Klein–Gordon levels of a spinless particle in a Coulomb potential with a Gaussian well, from both sides

In the continuum in two dimensions (ħ = c = 1, unit mass), (E − V)²ψ = (1 − ∇²)ψ with V = −0.2/r − 0.3e^(−0.5r²). The less singular solution is taken at r = 0. Bound the lowest positive E for |m| = 1, |m| = 2 and |m| = 3. Errors are relative to the binding energy 1 − E.

Bounds are rounded outwards (lower ones down, upper ones up). Errors come from the printed numbers; those marked "under" are worst cases, rounded up.

In each sector, and for any φ(r), completing a square gives 1 − ∇² ≥ M = 1 + φ′ + (2|m| + 1)φ/r − φ². A solution needs (E − V)² ≥ M somewhere, and V ≤ 0, so E ≥ inf L with L = V + √M. From above, a trial energy E < 1 is at or above the level once ⟨(E − V)²⟩ ≥ 1 + ⟨p²⟩ in some state, so any reduced radial function u gives E ≤ ⟨V⟩ + √(1 + ⟨p²⟩ − ⟨V²⟩ + ⟨V⟩²). From a simple start, and with coefficients from convex optimization, each step adds the term that does best and can be rounded and proved in interval arithmetic, with near ties going to the shorter formula. A few of the others, picked by rank, are compared with it, using unrounded and uncertified optima. The tables give L at a few radii, the lower bound's error, and the time to round and prove it. Errors are measured from the middle of a validated node count's interval.

Take |m| = 1.
1. With φ = 0.5/r + 0.13, M = 0.75/r² + 0.26/r + 0.9831 and L ≥ 0.98825, tightest at r ≈ 10.
2. Adding r/√(4 + r²) removes 62% of the error. That gain would be 98% as large with e^(−0.5r) and 13% with 1/(20 + r). With φ = 0.06/r + 0.78 − 0.636r/√(4 + r²), M = 0.1164/r² + 2.2464/r + 0.3916 − 2.46768/√(4 + r²) + 0.99216r/√(4 + r²) − 0.404496r²/(4 + r²) + 0.636r²/(4 + r²)^(3/2) and L ≥ 0.98957, tightest at r ≈ 1.7, 8.0 and ∞.
3. Adding e^(−2r) removes 45% of the error. That gain would be 61% as large with r/√(0.25 + r²) and 17% with r/(5 + r). With φ = 0.05/r + 0.655 − 0.5136r/√(4 + r²) − 0.789e^(−2r), φ′ + 3φ/r = 0.1/r² + 1.965/r − 0.5136(16 + 3r²)/(4 + r²)^(3/2) + 0.789(2 − 3/r)e^(−2r) and L ≥ 0.98994, tightest at r ≈ 1.6, 8.4 and ∞.
4. Adding r/(4 + r²) removes 62% of the error. That gain would be 88% as large with r/√(25 + r²) and 6.7% with r/(50 + r). With φ = 0.8/r + 0.1 + 0.0378r/√(4 + r²) − 3.02e^(−2r) − 0.671r/(4 + r²), φ′ + 3φ/r = 1.6/r² + 0.3/r + 0.0378(16 + 3r²)/(4 + r²)^(3/2) + 3.02(2 − 3/r)e^(−2r) − 1.342(8 + r²)/(4 + r²)² and L ≥ 0.99022, tightest at r ≈ 5.5 and 16.
A node count gives 0.9903894 < E < 0.9903895.
step | L(2) | L(6.6) | L(12) | L(21) | L(40) | error | time
1 | 0.99984 | 0.98936 | 0.98831 | 0.98907 | 0.99002 | 22% | 50 ms
2 | 0.99218 | 0.98966 | 0.98968 | 0.98976 | 0.98973 | 8.5% | 0.2 s
3 | 0.99419 | 0.99003 | 0.99000 | 0.99007 | 0.99006 | 4.7% | 0.3 s
4 | 0.99103 | 0.99025 | 0.99023 | 0.99023 | 0.99029 | 1.8% | 0.3 s
u = r^(3/2) e^(−0.15r) has ⟨p²⟩ = 9/400 = 0.0225, ⟨V⟩ ≈ −0.020470 and ⟨V²⟩ ≈ 0.000769, so the root is about 1.011014 and E ≤ 0.99055 (1.7%). u = r^1.28 e^(−0.13r) has ⟨p²⟩ ≈ 0.0235286, ⟨V⟩ ≈ −0.0210257 and ⟨V²⟩ ≈ 0.0009601, so the root is about 1.0114399 and E ≤ 0.990415 (0.27%). The Schrödinger level, near 0.990687 with its rest mass, is too high by about 3.1%.

Take |m| = 2.
1. With φ = 0.162/r + 0.077, M = 0.621756/r² + 0.360052/r + 0.994071 and L ≥ 0.996709, tightest at r ≈ 30.
2. Adding r/(4 + r²) removes 97% of the error. That gain would be 96% as large with e^(−0.5r). With φ = 0.31/r + 0.080095 − 0.299r/(4 + r²), M = 1.1439/r² + 0.3508161/r + 0.993584790975 − 1.60862/(4 + r²) + 0.04789681r/(4 + r²) + 0.508599r²/(4 + r²)² and L ≥ 0.9967872, tightest at r = ∞.
3. Adding r/(25 + r²) removes 76% of the error. That gain would be 67% as large with r/√(4 + r²). With φ = 0.374/r + 0.08007 − 0.421r/(4 + r²) + 0.05767r/(25 + r²), φ′ + 5φ/r = 1.496/r² + 0.40035/r − 1.684(6 + r²)/(4 + r²)² + 0.11534(75 + 2r²)/(25 + r²)² and L ≥ 0.99678888, tightest at r ≈ 13 and 43.
A node count gives 0.996789415 < E < 0.996789416.
step | L(10) | L(22) | L(35) | L(53) | L(80) | error | time
1 | 0.997985 | 0.996753 | 0.996716 | 0.996769 | 0.996834 | 2.5% | 60 ms
2 | 0.9968312 | 0.9967873 | 0.9967874 | 0.9967874 | 0.9967874 | 0.069% | 0.2 s
3 | 0.99679018 | 0.99678899 | 0.99678889 | 0.99678889 | 0.99678895 | 0.017% | 0.3 s
u = r^(5/2) e^(−0.08r) has ⟨p²⟩ = 4/625 = 0.0064, ⟨V⟩ ≈ −0.006400232 and ⟨V²⟩ ≈ 0.000051255, so the root is about 1.003189767 and E ≤ 0.99678954 (0.0039%).

Take |m| = 3.
1. With φ = 0.101/r + 0.056, M = 0.595799/r² + 0.380688/r + 0.996864 and L ≥ 0.998352, tightest at r ≈ 60.
2. Adding r/(4 + r²) removes 99% of the error. That gain would be 99.8% as large with e^(−0.5r). With φ = 0.174/r + 0.0571597 − 0.1673r/(4 + r²), M = 1.013724/r² + 0.3802263244/r + 0.99673276869591 − 1.2801796/(4 + r²) + 0.01912563562r/(4 + r²) + 0.30661071r²/(4 + r²)² and L ≥ 0.998365043, tightest at r ≈ 55 and ∞.
A node count gives 0.9983651204 < E < 0.9983651205.
step | L(30) | L(45) | L(67) | L(95) | L(100) | error | time
1 | 0.998428 | 0.998361 | 0.998353 | 0.998363 | 0.998365 | 0.80% | 60 ms
2 | 0.998365463 | 0.998365058 | 0.998365049 | 0.998365059 | 0.998365060 | 0.0047% | 0.2 s
u = r^(7/2) e^(−0.057r) has ⟨p²⟩ = 0.003249, ⟨V⟩ ≈ −0.0032571429 and ⟨V²⟩ ≈ 0.0000123772, so the root is about 1.0016223000 and E ≤ 0.998365158 (0.0023%). u = r^3.49 e^(−0.0571r) has ⟨p²⟩ ≈ 0.003279125543, ⟨V⟩ ≈ −0.003272206368 and ⟨V²⟩ ≈ 0.000012497870, so the root is about 1.001637327084 and E ≤ 0.99836512072 (under 0.00002%).

Without the node counts, the best bounds above put the steps from one of these levels to the next between 0.00637 and 0.00657, and between 0.00157550 and 0.00157625.